29 free fermions in a polyomino of 15 squares

A B · · ·
C D E F G
H I J K L
M N O · ·

A to O are unit squares. Spinless fermions fill the lowest 29 levels λₙ of the continuum −∇² in their union, which has hard walls. Bound each level and the total energy. Which particle numbers close a shell?

Bounds, including those on the gaps between levels, are rounded outwards (lower ones down, upper ones up). Gaps and percentages come from the printed bounds.

With area 15, the Li–Yau bound on the sum is 2π×29²/15 ≥ 352.2. Cutting the region into rectangles, and freeing each side that isn't entirely wall, lowers every level. A rectangle's levels are π² times the sum of (half-waves/length)² along x and y:

piece | size | hard on | levels/π²
AB | 2×1 | left, right, top | (1/2)² + (1/2)² = 1/2; 1 + (1/2)² = 5/4; (1/2)² + (3/2)² = 5/2; (3/2)² + (1/2)² = 5/2; too high: 1 + (3/2)² = 13/4
CDEHIJMNO | 3×3 | left, bottom | (1/6)² + (1/6)² = 1/18; (1/6)² + (1/2)² = 5/18; (1/2)² + (1/6)² = 5/18; (1/2)² + (1/2)² = 1/2; (1/6)² + (5/6)² = 13/18; (5/6)² + (1/6)² = 13/18; (1/2)² + (5/6)² = 17/18; (5/6)² + (1/2)² = 17/18; (1/6)² + (7/6)² = 25/18; (5/6)² + (5/6)² = 25/18; (7/6)² + (1/6)² = 25/18; (1/2)² + (7/6)² = 29/18; (7/6)² + (1/2)² = 29/18; (5/6)² + (7/6)² = 37/18; (7/6)² + (5/6)² = 37/18; (1/6)² + (3/2)² = 41/18; (3/2)² + (1/6)² = 41/18; (1/2)² + (3/2)² = 5/2; (3/2)² + (1/2)² = 5/2; too high: (7/6)² + (7/6)² = 49/18
FGKL | 2×2 | right, bottom, top | (1/4)² + (1/2)² = 5/16; (3/4)² + (1/2)² = 13/16; (1/4)² + 1 = 17/16; (3/4)² + 1 = 25/16; (5/4)² + (1/2)² = 29/16; (1/4)² + (3/2)² = 37/16; too high: (5/4)² + 1 = 41/16

Hard partitions raise every level:

piece | size | levels/π²
ABCDHIMN | 2×4 | (1/2)² + (1/4)² = 5/16; (1/2)² + (1/2)² = 1/2; (1/2)² + (3/4)² = 13/16; 1 + (1/4)² = 17/16; (1/2)² + 1 = 5/4; 1 + (1/2)² = 5/4; 1 + (3/4)² = 25/16; (1/2)² + (5/4)² = 29/16; 1 + 1 = 2; (3/2)² + (1/4)² = 37/16; (1/2)² + (3/2)² = 5/2; (3/2)² + (1/2)² = 5/2; 1 + (5/4)² = 41/16; (3/2)² + (3/4)² = 45/16; 1 + (3/2)² = 13/4; (3/2)² + 1 = 13/4; too high: (1/2)² + (7/4)² = 53/16
EFGJKL | 3×2 | (1/3)² + (1/2)² = 13/36; (2/3)² + (1/2)² = 25/36; (1/3)² + 1 = 10/9; 1 + (1/2)² = 5/4; (2/3)² + 1 = 13/9; 1 + 1 = 2; (4/3)² + (1/2)² = 73/36; (1/3)² + (3/2)² = 85/36; (2/3)² + (3/2)² = 97/36; (4/3)² + 1 = 25/9; (5/3)² + (1/2)² = 109/36; 1 + (3/2)² = 13/4; too high: (5/3)² + 1 = 34/9
O | 1×1 | 1 + 1 = 2; too high: 1 + 2² = 5

Crouzeix–Raviart levels μₙ on triangles of diameter at most h give 1/λₙ ≤ 1/μₙ + (0.1893h)² (Liu). This proves λ₃₆ ≥ 37, which lets the Lehmann–Goerisch method turn 35 piecewise polynomial Ritz functions into lower bounds. Level by level, there are four lower bounds and two upper ones:

n | ≥ cut | ≥ enclosing 5×4 box | ≥ Liu | ≥ Lehmann | ≤ Ritz | ≤ partitioned
1 | 0.54 | 1.01 | 1.72 | 1.72599 | 1.72600 | 3.09
2 | 2.74 | 2.19 | 3.35 | 3.35814 | 3.35815 | 3.57
3 | 2.74 | 2.86 | 4.08 | 4.10031 | 4.10032 | 4.94
4 | 3.08 | 4.04 | 5.18 | 5.19311 | 5.19312 | 6.86
5 | 4.93 | 4.16 | 6.69 | 6.71225 | 6.71226 | 8.02
6 | 4.93 | 5.94 | 7.78 | 7.81213 | 7.81214 | 10.49
7 | 7.12 | 6.02 | 8.55 | 8.59880 | 8.59882 | 10.97
8 | 7.12 | 6.93 | 10.53 | 10.59014 | 10.59016 | 12.34
9 | 8.01 | 7.13 | 11.09 | 11.15672 | 11.15674 | 12.34
10 | 9.32 | 8.78 | 11.33 | 11.38835 | 11.38836 | 12.34
11 | 9.32 | 9.10 | 12.31 | 12.38661 | 12.38663 | 14.26
12 | 10.48 | 10.26 | 13.27 | 13.34837 | 13.34838 | 15.43
13 | 12.33 | 10.48 | 14.78 | 14.86886 | 14.86888 | 17.89
14 | 13.70 | 11.44 | 16.07 | 16.18476 | 16.18478 | 19.74
15 | 13.70 | 11.86 | 16.44 | 16.56475 | 16.56477 | 19.74
16 | 13.70 | 12.33 | 17.15 | 17.29686 | 17.29689 | 19.74
17 | 15.42 | 13.42 | 19.60 | 19.73920 | 19.73921 | 20.02
18 | 15.90 | 14.82 | 19.61 | 19.80678 | 19.80684 | 22.83
19 | 15.90 | 15.42 | 20.28 | 20.46570 | 20.46574 | 23.31
20 | 17.88 | 15.81 | 21.35 | 21.55993 | 21.55998 | 24.68
21 | 20.28 | 16.18 | 23.09 | 23.34706 | 23.34714 | 24.68
22 | 20.28 | 16.67 | 23.96 | 24.21318 | 24.21332 | 25.30
23 | 22.48 | 17.00 | 24.07 | 24.33346 | 24.33360 | 26.60
24 | 22.48 | 18.97 | 25.03 | 25.28167 | 25.28189 | 27.42
25 | 22.82 | 19.73 | 25.51 | 25.79524 | 25.79546 | 27.76
26 | 24.67 | 19.76 | 26.68 | 27.02480 | 27.02500 | 29.89
27 | 24.67 | 19.96 | 27.81 | 28.14114 | 28.14155 | 32.08
28 | 24.67 | 21.73 | 29.05 | 29.36569 | 29.36659 | 32.08
29 | 24.67 | 21.81 | 29.80 | 30.18216 | 30.18301 | 32.08

Below, bracketing sums the cut and partitioned columns, and the finer Liu row and the last row sum theirs. The other rows are separate runs. Rows with a polynomial degree use Lehmann–Goerisch and Ritz, on meshes that are plain or graded towards the re-entrant corners. Liu's totals are compared with the last upper bound.

method | size | total ≥ | total ≤ | gap/upper | time
bracketing | 3 and 3 pieces | 395 | 541 | 27% | –
Liu, h = 0.35 | 684 edges | 422.3 | – | 12% | 0.1 s
Liu, h = 0.088 | 11376 edges | 476.1 | – | 0.93% | 2.7 s
degree 2 | 205 functions | no bound, as Ritz value 35 is 38.85 | 500.4 | – | 20 ms
degree 3 | 487 functions | 477.6 | 481.7 | 0.85% | 60 ms
degree 3, graded | 691 functions | 478.4 | 481.5 | 0.64% | 90 ms
degree 5, graded | 2571 functions | 480.5421 | 480.5458 | 0.00077% | 0.3 s

With λ₃₀ ≥ 31.02194, the lower bounds' mean spacing is 1.01. The widest proved gaps follow 16 particles (at least 2.44, or 2.4 spacings), seven particles (at least 1.99, or 2.0 spacings) and 20 particles (at least 1.78, or 1.8 spacings). Even the narrowest, after 17 particles, is at least 0.067, so all 29 levels are simple.